Bounds on the charge gap of acepentalene in the Hubbard model

The molecule is C₁₀H₆, with the SMILES C1=CC2=C3C1=CC=C3C=C2. Its 10 carbons, numbered in that order, have one π orbital each, and the 12 bonds are 1–2–…–10, 1–5, 3–10 and 4–8. The Hamiltonian is H = −t Σ hᵢⱼ + U Σ nᵢ↑nᵢ↓, where hᵢⱼ = Σσ (c†ᵢσ cⱼσ + h.c.) hops along a bond. Here t = 1 and U = 2, so energies are in units of t.

E(N) is the lowest energy of this finite lattice model with N π electrons and any spin. We bound Δ = E(11) + E(9) − 2E(10), the model's ionization energy less its electron affinity.

Bounds are rounded outwards (lower ones down, upper ones up). Differences and percentages come from the printed numbers.

The Hückel levels are −2.5141, −1.5321 (twice), −0.5720, −0.3473 (twice), 1, 1.8794 (twice) and 2.0861, so 10 free electrons leave an open shell, with two in the two orbitals at −0.3473.

energy | N = 9 | N = 10 | N = 11 | second difference
free electrons | −12.6479 | −12.9952 | −13.3425 | 0.0000
least interaction energy | 0 | 0 | 2 | 2
best determinant found (upper bounds) | −8.869 | −8.237 | −7.402 | 0.203
Lanczos vector (upper bounds) | −9.334 | −8.788 | −7.959 | 0.283

The Lanczos vectors have spins 1/2, 0 and 1/2. To prove Δ > 0, lower bounds on E(9) and E(11) must add up to more than 2×(−8.788) = −17.576. For each N we minimize ⟨H⟩ over moments for which ⟨A†B⟩ is a positive semidefinite matrix and ⟨A†(Σnᵢ − N)⟩ = 0, averaging over the six permutations of the atoms that preserve H, and verify the dual solution in interval arithmetic. For N = 9 and 11 every multiplet has a member with total Sᶻ = ½, so that is fixed too. Rung 0 draws A and B from 1, cᵢσ, nᵢ, nᵢ↑nᵢ↓, cᵢ↑cᵢ↓ and the spins Sᵢ, and each later rung adds a family, all together with adjoints, spin-rotated images and i ↔ j.

rung | added | most moments | seconds | E(9) ≥ | E(10) ≥ | E(11) ≥ | Δ ≥ | Δ ≤
0 | – | 127 | 0.4 | −12.547 | −12.886 | −11.343 | −6.314 | 8.479
1 | nᵢ↓cᵢ↑ on the 10 atoms | 179 | 0.5 | −10.279 | −9.786 | −8.609 | −1.312 | 2.279
2 | Sᶻᵢcⱼ↑ + S⁻ᵢcⱼ↓ on the 12 bonds | 409 | 2.0 | −9.803 | −9.261 | −8.301 | −0.528 | 1.229
3 | Sᶻᵢcₖ↑ + S⁻ᵢcₖ↓ on the 18 pairs i, k two bonds apart | 1061 | 14 | −9.689 | −9.113 | −8.155 | −0.268 | 0.933
4 | nᵢcⱼ↑ on the 12 bonds | 1604 | 43 | −9.671 | −9.108 | −8.145 | −0.240 | 0.923
5 | c†ᵢσ cⱼσ′ and cᵢσ cⱼσ′ on the 12 bonds | 1870 | 56 | −9.671 | −9.107 | −8.144 | −0.239 | 0.921
6 | c†ⱼ↓cᵢ↑cᵢ↓ on the 12 bonds | 2517 | 94 | −9.652 | −9.096 | −8.122 | −0.198 | 0.899

No rung decides the sign of Δ, which the trial states put at 0.283. The last brackets on the three energies are 0.318, 0.308 and 0.163 wide, which makes that on Δ 1.097 wide, or 388% of the trial states' |Δ|.

Rung 6 gives these bounds when it is told less about the sector.

rung 6 with | E(9) ≥ | E(10) ≥ | E(11) ≥ | Δ ≥ | Δ ≤
no condition on Sᶻ | −9.662 | −9.096 | −8.183 | −0.269 | 0.899
only ⟨Σnᵢ⟩ = N | −9.663 | −9.096 | −8.183 | −0.270 | 0.899

These are some of the last rung's uncertified moments, with the symmetry-averaged trial states' in brackets.

moment | N = 9 | N = 10 | N = 11
⟨n₁⟩ | 0.893 (0.893) | 0.985 (0.994) | 1.078 (1.078)
⟨n₃⟩ | 0.908 (0.886) | 0.995 (0.987) | 1.103 (1.104)
⟨n₄⟩ | 0.921 (0.982) | 1.107 (1.072) | 1.221 (1.222)
Σ⟨nᵢ↑nᵢ↓⟩ | 1.138 (1.288) | 1.590 (1.686) | 2.265 (2.379)

For other values of U rung 6 gives:

U | E(9) | E(10) | E(11) | Δ ≥ | trial Δ | Δ ≤
1 | [−10.944, −10.797] | [−10.866, −10.729] | [−10.547, −10.493] | −0.033 | 0.168 | 0.442
4 | [−7.837, −7.301] | [−6.538, −6.114] | [−4.113, −3.756] | 0.278 | 1.171 | 2.019
8 | [−5.927, −5.274] | [−3.875, −3.511] | [1.970, 2.453] | 3.065 | 4.201 | 4.929
16 | [−4.434, −3.901] | [−2.017, −1.825] | [11.532, 11.947] | 10.748 | 11.696 | 12.080